Is there a gap in a chain of 4 species with biased exchange?

Each site of an infinite chain has the states |0⟩, |1⟩, |2⟩, |3⟩, and H = Σhᵢ, where hᵢ acts on 2 consecutive sites as P₁ + P₂ + P₃ + P₄ + P₅ + P₆, with orthogonal projectors on
P₁: |01⟩ − 2|10⟩
P₂: |02⟩ − 2|20⟩
P₃: 2|03⟩ − 3|30⟩
P₄: 2|12⟩ − |21⟩
P₅: 2|13⟩ − |31⟩
P₆: |23⟩ − 2|32⟩
Bound Δ, the infimum of the positive spectrum over all finite defects and domain walls between zero-energy states.

All bounds are rounded outwards (lower ones down, upper ones up). The factor after “at least” comes from the printed bounds, and is rounded down.

The moves conserve the counts N(1), N(2) and N(3). Up to period 3, the repeating patterns on which no term acts are 0, 1, 2 and 3.

Upper bounds. H maps a finite defect in such patterns only to other shapes and positions of it, and any positive level among these is at least Δ (z is the Bloch phase per step, tried at ±1). A search of hundreds of defects for low levels gave these examples:
- …000 1 000… only hops, in steps of 1. On it 5H = 5 − 2z − 2z⁻¹. At z = 1 this is 1/5.
- …000 3 000… only hops, in steps of 1. On it 13H = 13 − 6z − 6z⁻¹. At z = 1 this is 1/13.

On 3 sites, h₁+h₂ splits the strings on which it acts into connected classes:
001 010 100 (and 9 more with this spectrum): [[1,−2,0], [−2,5,−2], [0,−2,4]]/5, eigenvalues 0, 3/5, 7/5
003 030 300 (and 1 more with this spectrum): [[4,−6,0], [−6,13,−6], [0,−6,9]]/13, eigenvalues 0, 7/13, 19/13
012 021 102 120 201 210 (and 2 more with this spectrum): [[5,−2,−2,0,0,0], [−2,2,0,0,−2,0], [−2,0,5,−2,0,0], [0,0,−2,8,0,−2], [0,−2,0,0,5,−2], [0,0,0,−2,−2,5]]/5, eigenvalues 0, 3/5 (×2), 7/5 (×2), 2
023 032 203 230 302 320: [[26,−26,−26,0,0,0], [−26,72,0,0,−30,0], [−26,0,72,−30,0,0], [0,0,−30,58,0,−26], [0,−30,0,0,58,−26], [0,0,0,−26,−26,104]]/65, characteristic polynomial x(x − 2)(325x² − 650x + 252)², eigenvalues 0, (65 − √949)/65 (×2), (65 + √949)/65 (×2), 2

Lower bounds. Let εₘ be the least nonzero level of m consecutive terms with open ends. Terms more than 1 apart commute, so their products are ≥ 0, and ‖h‖ ≤ 1. Squaring the block and adding its translates, as Knabe did, then gives Δ ≥ (mεₘ − 1)/(m − 1). Gosset and Mozgunov's weights j(m + 1 − j) on the terms give (35/32)(ε₅ − 1/7) at m = 5. A semidefinite program also finds a γ for which H² − γH splits into positive m-term pieces and positive distant products, so Δ ≥ γ.
m | largest matrix | εₘ ≥ | in the class of | Knabe | Gosset–Mozgunov | unknowns in the program | γ | seconds
2 | 6 | 0.5260 | 023 | 0.052 | 0.052 | 6 | 0.0769230 | 0.06
3 | 24 | 0.3367 | 0023 | 0.00505 | 0.0509 | – | not run | 0.03
4 | 60 | 0.2454 | 00023 | none | 0.0540 | – | not run | 0.07
5 | 180 | 0.1949 | 000023 | none | 0.0569 | – | not run | 0.3

A short certificate, checked exactly, is M = {h₁,h₂} + ΣᵢΣ_P aᵢ(P) Pᵢ ≥ 0, where h = ΣP:
projector | a₁, a₂ | 1 − Σa
P₁, P₅ | 1/2, 11/26 | 1/13
P₂ | 2/3, 10/39 | 1/13
P₃ | 6/13, 6/13 | 1/13
P₄, P₆ | 1/3, 23/39 | 1/13
The anticommutators have total weight 1 at distance 1, as in H², and farther terms commute and have products ≥ 0. So the translates of M add up to at most H² − (1/13)H, and Δ ≥ 1/13. On each class of connected states on which a term acts, M is
001 010 100 (and 3 more with this spectrum): [[55,−162,104], [−162,493,−338], [104,−338,260]]/650, characteristic polynomial x(32500x² − 40400x + 1407), eigenvalues 0, 0.0359, 1.21
002 020 200 (and 1 more with this spectrum): [[50,−178,156], [−178,642,−572], [156,−572,520]]/975, characteristic polynomial x(24375x² − 30300x + 224), eigenvalues 0, 0.00744, 1.24
003 030 300 (and 1 more with this spectrum): [[24,−60,36], [−60,150,−90], [36,−90,54]]/169, eigenvalues 0 (×2), 228/169
012 021 102 120 201 210: [[1739,−772,−1170,312,312,0], [−772,646,312,0,−832,312], [−1170,312,1504,−1448,0,312], [312,0,−1448,3416,312,−1508], [312,−832,0,312,1829,−1110], [0,312,312,−1508,−1110,1414]]/1950, eigenvalues 0, 0.0507, 0.0808, 1.26, 1.31, …
013 031 103 130 301 310: eigenvalues 0, 0.0285, 0.0359, 1.19, 1.21, …
023 032 203 230 302 320: eigenvalues 0, 0.0110, 0.0217, 1.43, 1.47, …
112 121 211 (and 3 more with this spectrum): [[460,−542,156], [−542,687,−208], [156,−208,65]]/975, characteristic polynomial x(24375x² − 30300x + 749), eigenvalues 0, 0.0252, 1.22
123 132 213 231 312 321: [[1374,−1708,−1040,312,312,0], [−1708,4196,312,0,−1638,312], [−1040,312,1414,−642,0,312], [312,0,−642,451,312,−572], [312,−1638,0,312,1739,−1240], [0,312,312,−572,−1240,1374]]/1950, eigenvalues 0, 0.000426, 0.0252, 1.12, 1.22, …

The certificate meets the last defect's level, so Δ = 1/13 exactly. The level ε₅ exceeds Δ by a factor of at least 2.5.